BC₃²²⁺ as a triangle with a tail: a lower bound from the local energy, built term by term

An electron moves around these fixed nuclei, with positions (x, y, z) in bohr:
  1: charge 5 at (0.118, 0, 0)
  2: charge 6 at (−0.401, 0.3, 0)
  3: charge 6 at (−0.401, −0.3, 0)
  4: charge 6 at (0.732, 0, 0)
E is the ground-state energy. In atomic units, without the constant repulsion between the nuclei, H = −∇²/2 + V, where V is the sum over the nuclei of −(charge)/(distance from the nucleus). Write Δ for ∇².
A variational calculation with many Gaussians gives E ≈ −45.73 (computed). The task is to prove a lower bound without a basis set.

Terms that are alike share a coefficient, and are written as sums:
  Σ is over all the nuclei
  Σ_A is over nucleus 1
  Σ_B is over nuclei 2 and 3
  Σ_C is over nucleus 4
  Σ_K is over the pairs (1, 2) and (1, 3), 0.60 apart
  Σ_M is over the pair (2, 3), 0.60 apart
Inside a sum, a is the electron's distance from the first nucleus and b from the second. So |∇a| = 1 and Δa = 2/a, and c = ∇a·∇b is the cosine of the angle between the directions to the two nuclei. Also r² = x² + y² + z².

The local energy of φ = exp(−S) is
  W = Hφ/φ = V + ΔS/2 − |∇S|²/2.
For any state ψ, integration by parts gives ⟨ψ|H − W|ψ⟩ = ∫|∇ψ − ψ∇φ/φ|²/2 ≥ 0, so E ≥ inf W (Barta's inequality). Here S must be finite inside the region. It may have cusps, but no kink across a surface, which would add a delta function to W. W is concave in the coefficients of S, so optimizing them is a convex problem with one constraint for each configuration, and only a few constraints are active. Adding a multiple of f to S changes W at the rate Δf/2 − ∇S·∇f. It can raise the best bound by at most its coefficient times the sum of these rates, weighted by the active constraints' Lagrange multipliers. Limits are for ε → 0⁺. Where W diverges, the constraint is that its leading coefficient is not negative, and the rates are those of that coefficient. The rates use the printed coefficients. Multipliers and optimized values are only computed. The multipliers add up to 1, apart from those where W diverges, and negligible ones are left out. “Proved” means that W ≥ the bound was verified for all configurations by interval arithmetic on boxes, with 1/r as a coordinate far away, and with each pole bounded through its coefficient. Proved bounds are rounded down, and the gaps and their percentages come from the bounds and E as printed.

Start with S = α Σ_A(a) + β Σ_B(a) + γ Σ_C(a), a product of orbitals on all the nuclei. W's poles at the nuclei must not be negative, so α ≥ 5, β ≥ 6 and γ ≥ 6. But far away all the ∇a are parallel, so |∇S|² tends to at least 529, and the best bound is only −529/2. S needs each cusp only near its own nucleus.

Each new term comes from a scan of simple ones, with additive constants sized from the variational calculation. Every candidate in turn is added, with all the coefficients roughly optimized, and one is picked by how close its bound comes to the computed E, with a penalty for a long formula. The other candidates shown are sampled afterwards, favouring those that gain, but leaving out any that beat it or nearly tie. Pairs of the candidates shown are tried too, though some may be skipped. A pair is kept only if it looks clearly better than those tried that include the term picked and have no tiny coefficient. The search also tries dropping a term that it added earlier. These tries are reported only when they are adopted.

Round 1. About 290 candidates are tried for a term δf, including these:
  f = Σ_K(ln(a² + b²)), Δf = Σ_K(12/(a² + b²) − 4a²/(a² + b²)² − 4b²/(a² + b²)² − 8abc/(a² + b²)²).
  f = (x³ − 3xy²)/(0.02 + r²)³, Δf = −54x³/(0.02 + r²)⁴ + 162xy²/(0.02 + r²)⁴ + 48r²x³/(0.02 + r²)⁵ − 144r²xy²/(0.02 + r²)⁵.
  f = ln(Σ(exp(−5a))), for which, with m for the sum, ∇m = Σ((−5 exp(−5a))∇a), Δm = Σ((25 − 10/a) exp(−5a)) and Δf = Δm/m − |∇m|²/m².
  f = ln(Σ(a)), for which, with m for the sum, ∇m = Σ((1)∇a), Δm = Σ(2/a) and Δf = Δm/m − |∇m|²/m².
With all the coefficients optimized again:
  f | best δ | bound
  Σ_K(ln(a² + b²)) | no gain (meaning under about 1% of what is left to gain)
  (x³ − 3xy²)/(0.02 + r²)³ | no gain
  ln(Σ(exp(−5a))) | −1.2 | −47.8
  ln(Σ(a)) | 26 | −195.8
Keep ln(Σ(exp(−5a))), so that S = α Σ_A(a) + β Σ_B(a) + γ Σ_C(a) + δ ln(Σ(exp(−5a))).
With δ = −1.17, γ = 0.5, β = 0.88 and α = 0.02, E ≥ −47.9 is proved, which leaves a gap of 2.2 to the computed E.
At the optimum, the active constraints are:
  (1) (−0.21, 0, 0.17), 0.37 from nucleus 1: multiplier 0.68
  (2) (−0.44, 0.39, 0), 0.098 from nucleus 2: multiplier 0.23
  (3) (0.23, 0, 0), 0.11 from nucleus 1: multiplier 0.09

Round 2. About 280 candidates are tried for a term ηf, including these:
  f = ln(Σ_A(exp(−6a)) + Σ_B(exp(−6a)) + 2 Σ_C(exp(−6a))).
  f = ln(0.7 Σ_A(exp(−8a)) + Σ_B(exp(−8a)) + Σ_C(exp(−8a))).
  f = Σ_K(a/(a + b)), Δf = Σ_K(2/(a(a + b)) − 2(2 + c)/(a + b)² − 2a/(b(a + b)²) + 4a(1 + c)/(a + b)³).
  f = ln(Σ_A(exp(−6a)) + Σ_B(exp(−6a)) + 30 Σ_C(exp(−6a))).
With all the coefficients optimized again:
  f | rates at (1), (2), (3) | weighted sum | best η | bound
  ln(Σ_A(exp(−6a)) + Σ_B(exp(−6a)) + 2 Σ_C(exp(−6a))) | 8.0, −11, −13 | 1.7 | 1.0 | −46.83
  ln(0.7 Σ_A(exp(−8a)) + Σ_B(exp(−8a)) + Σ_C(exp(−8a))) | 17, −18, −20 | 5.6 | 0.15 | −47.25
  Σ_K(a/(a + b)) | 0.41, −1.0, 4.2 | 0.43 | 0.25 | −47.76
  ln(Σ_A(exp(−6a)) + Σ_B(exp(−6a)) + 30 Σ_C(exp(−6a))) | 8.4, −9.8, −24 | 1.3 | 0.045 | −47.81
Keep ln(Σ_A(exp(−6a)) + Σ_B(exp(−6a)) + 2 Σ_C(exp(−6a))), so that S = α Σ_A(a) + β Σ_B(a) + γ Σ_C(a) + δ ln(Σ(exp(−5a))) + η ln(Σ_A(exp(−6a)) + Σ_B(exp(−6a)) + 2 Σ_C(exp(−6a))).
With η = 1, δ = −2.48, γ = 0.4, β = 0.59 and α = −0.14, E ≥ −46.85 is proved, which leaves a gap of 1.1.
At the optimum, the active constraints are:
  (1) (−0.07, 0, 0.18), 0.26 from nucleus 1: multiplier 0.65
  (2) (−0.387, 0.398, 0), 0.099 from nucleus 2: multiplier 0.27
  (3) (−0.27, 0.28, 0.13), 0.19 from nucleus 2: multiplier 0.06
  (4) (0.42, 0, 0), 0.30 from nucleus 1: multiplier 0.02

Round 3. About 280 candidates are tried for a term ζf, including these:
  f = Σ_M((a − b)²/(a + b)²), Δf = Σ_M(4(a − b)/(a(a + b)²) − 4(a − b)/(b(a + b)²) + 4(1 − c)/(a + b)² − 4(a − b)²/(a(a + b)³) − 4(a − b)²/(b(a + b)³) + 12(1 + c)(a − b)²/(a + b)⁴).
  f = Σ_K(a/(0.1 + b)), Δf = Σ_K(2/(a(0.1 + b)) − 2a/(b(0.1 + b)²) − 2c/(0.1 + b)² + 2a/(0.1 + b)³).
  f = Σ_M(ab/(1 + a + b)), Δf = Σ_M(2a/(b(1 + a + b)) + 2b/(a(1 + a + b)) + 2c/(1 + a + b) − 2a(2 + c)/(1 + a + b)² − 2b(2 + c)/(1 + a + b)² + 4ab(1 + c)/(1 + a + b)³).
  f = Σ_M(1/(a² + b²)), Δf = Σ_M(−12/(a² + b²)² + 8a²/(a² + b²)³ + 8b²/(a² + b²)³ + 16abc/(a² + b²)³).
  f = Σ_M(1/(a + b)), Δf = Σ_M(−2/(a(a + b)²) − 2/(b(a + b)²) + 4(1 + c)/(a + b)³).
  f = Σ_K(b/(1 + a)), Δf = Σ_K(2/(b(1 + a)) − 2b/(a(1 + a)²) − 2c/(1 + a)² + 2b/(1 + a)³).
With all the coefficients optimized again:
  f | rates at (1), (2), (3), (4) | weighted sum | best ζ | bound
  Σ_M((a − b)²/(a + b)²) | 1.7, −1.4, 3.2, 0.15 | 0.92 | 0.042 | −46.82
  Σ_K(a/(0.1 + b)) | 6.2, 12, 33, 0.11 | 9.3 | 0.0035 | −46.81
  Σ_M(ab/(1 + a + b)) | 0.17, 0.94, 0.052, −0.80 | 0.35 | 1.1 | −46.64
  Σ_M(1/(a² + b²)) | 6.4, 44, 21, 4.9 | 17 | 0.0080 | −46.74
  Σ_M(1/(a + b)) | 1.1, 13, 5.2, 1.9 | 4.6 | 0.11 | −46.47
  Σ_K(b/(1 + a)) | 1.4, −1.3, −0.69, −3.3 | 0.45 | 0.29 | −46.76
Keep Σ_M(1/(a + b)), so that S = α Σ_A(a) + β Σ_B(a) + γ Σ_C(a) + δ ln(Σ(exp(−5a))) + η ln(Σ_A(exp(−6a)) + Σ_B(exp(−6a)) + 2 Σ_C(exp(−6a))) + ζ Σ_M(1/(a + b)).
With ζ = 0.11, η = 1, δ = −2.46, γ = 0.6, β = 0.83 and α = −0.28, E ≥ −46.49 is proved, which leaves a gap of 0.76.

So far, S = −0.28 Σ_A(a) + 0.83 Σ_B(a) + 0.6 Σ_C(a) − 2.46 ln(Σ(exp(−5a))) + ln(Σ_A(exp(−6a)) + Σ_B(exp(−6a)) + 2 Σ_C(exp(−6a))) + 0.11 Σ_M(1/(a + b))
gives E ≥ −46.49. The gap is 1.7% of the binding energy, −E.

The search went further. Those steps are left out, as each gained little or was not proved, but they did lead to a better bound. The best one proved is E ≥ −46.44, which leaves a gap of 0.71, and comes from
  S = −0.16 Σ_A(a) + 0.813 Σ_B(a) + 0.524 Σ_C(a) − 2.34 ln(Σ(exp(−5a))) + 0.92 ln(Σ_A(exp(−6a)) + Σ_B(exp(−6a)) + 2 Σ_C(exp(−6a))) + 0.09 Σ_M(1/(a + b)) − 0.1 Σ_M((a − b)⁴).